Two biased qubits with ZZ coupling, and one mode with transverse coupling

With Pauli matrices X, Y, Z and an untruncated oscillator a, in units of a's quantum,
H = 0.5(X₁ + X₂) + Z₁ + Z₂ + Z₁Z₂ + a†a + 0.4(X₁ + X₂)(a + a†).
Bound the ground energy E from below, by sums of squares and by constraints on the ground state's moments.

Bounds are rounded outwards (lower ones down, upper ones up). Gaps and percentages come from the printed numbers.

H is real and commutes with the relabelling (2 → 1, 1 → 2). A Ritz state with up to 10 quanta gives E ≤ −2.23167948, which is S ≈ 0.470 below the uncoupled level at −1.762. Dropping the square A†A with A = 0.4(X₁ + X₂) + a leaves −0.32 + 0.5(X₁ + X₂) + Z₁ + Z₂ − 0.32X₁X₂ + Z₁Z₂, so E ≥ −2.3187, a gap of 0.19 S.

Any other squares A†A may be dropped too, if what remains acts on the qubits alone. Letting A combine a, a† and qubit operators of the same symmetry gives −2.23264, closing 99% of that gap. Further terms in A, the best pair first, with the runners-up in brackets:
X₁X₂a and X₁X₂a†: −2.231716, 99.96% closed (in their place, the pair with Y₁Y₂a would reach about −2.232252 and that with Z₁Z₂a −2.232591).

Allowing every A that is linear in the oscillator is the same as minimizing ⟨H⟩ over moments of degree 2 with all ⟨A†A⟩ ≥ 0, and gives −2.23167972. An eigenstate also has ⟨[H, O]⟩ = 0.
A ground state has ⟨O†[H, O]⟩ ≥ 0 as well, since O cannot lower its energy. One case limits the fourth moment:
O = a²: ⟨0.8(X₁a†²a + X₂a†²a) + 2a†²a²⟩ ≤ 0.

In the table O runs over the products whose commutator fits the degree, and ⟨Oᵢ†[H, Oⱼ]⟩ is a positive matrix. A row keeps the bound from a subset of its constraints if that came out higher.
constraints | moments | lower bound | gap/S | time
degree 2: squares | 33 | −2.23167972 | 5.1e-7 | 9 ms
and [H, O] | 33 | −2.23167957 | 1.9e-7 | 10 ms
and O†[H, O] | 33 | −2.23167957* | 1.9e-7 | 30 ms
degree 4: squares alone | 80 | −2.23167972 | 5.1e-7 | 20 ms
and O†[H, O] for O = a² | 80 | −2.23167954 | 1.3e-7 | 20 ms
and [H, O] | 80 | −2.23167951 | 6.4e-8 | 40 ms
and O†[H, O] | 80 | −2.23167950* | 4.3e-8 | 0.1 s
*Proved, but the solver was too inaccurate to tell whether these constraints give more.
Squares of degree 4 alone gain nothing, as their quartic terms cannot cancel. The solver's residuals are bounded with the ground state's ‖aᵏψ‖ ≤ 0.8ᵏ, which follows from taking those powers for O. Maximizing ⟨H⟩ under the last row's constraints gives E ≤ −2.2316794 with no trial state.

With ⟨H⟩ held below the Ritz bound, the sixth row encloses these moments of the equal mixture of ground states:
moment | first row's optimum (uncertified) | proved
⟨X₁⟩ | −0.870 | [−0.8705, −0.8704]
⟨Z₁⟩ | −0.382 | [−0.3819, −0.3818]
⟨Z₁Z₂⟩ | −0.088 | [−0.0879, −0.0878]
⟨X₁a⟩ | −0.623 | [−0.6232, −0.6231]
⟨a²⟩ | 0.499 | [0.4985, 0.4986]
⟨a†a⟩ | 0.487 | [0.4872, 0.4873]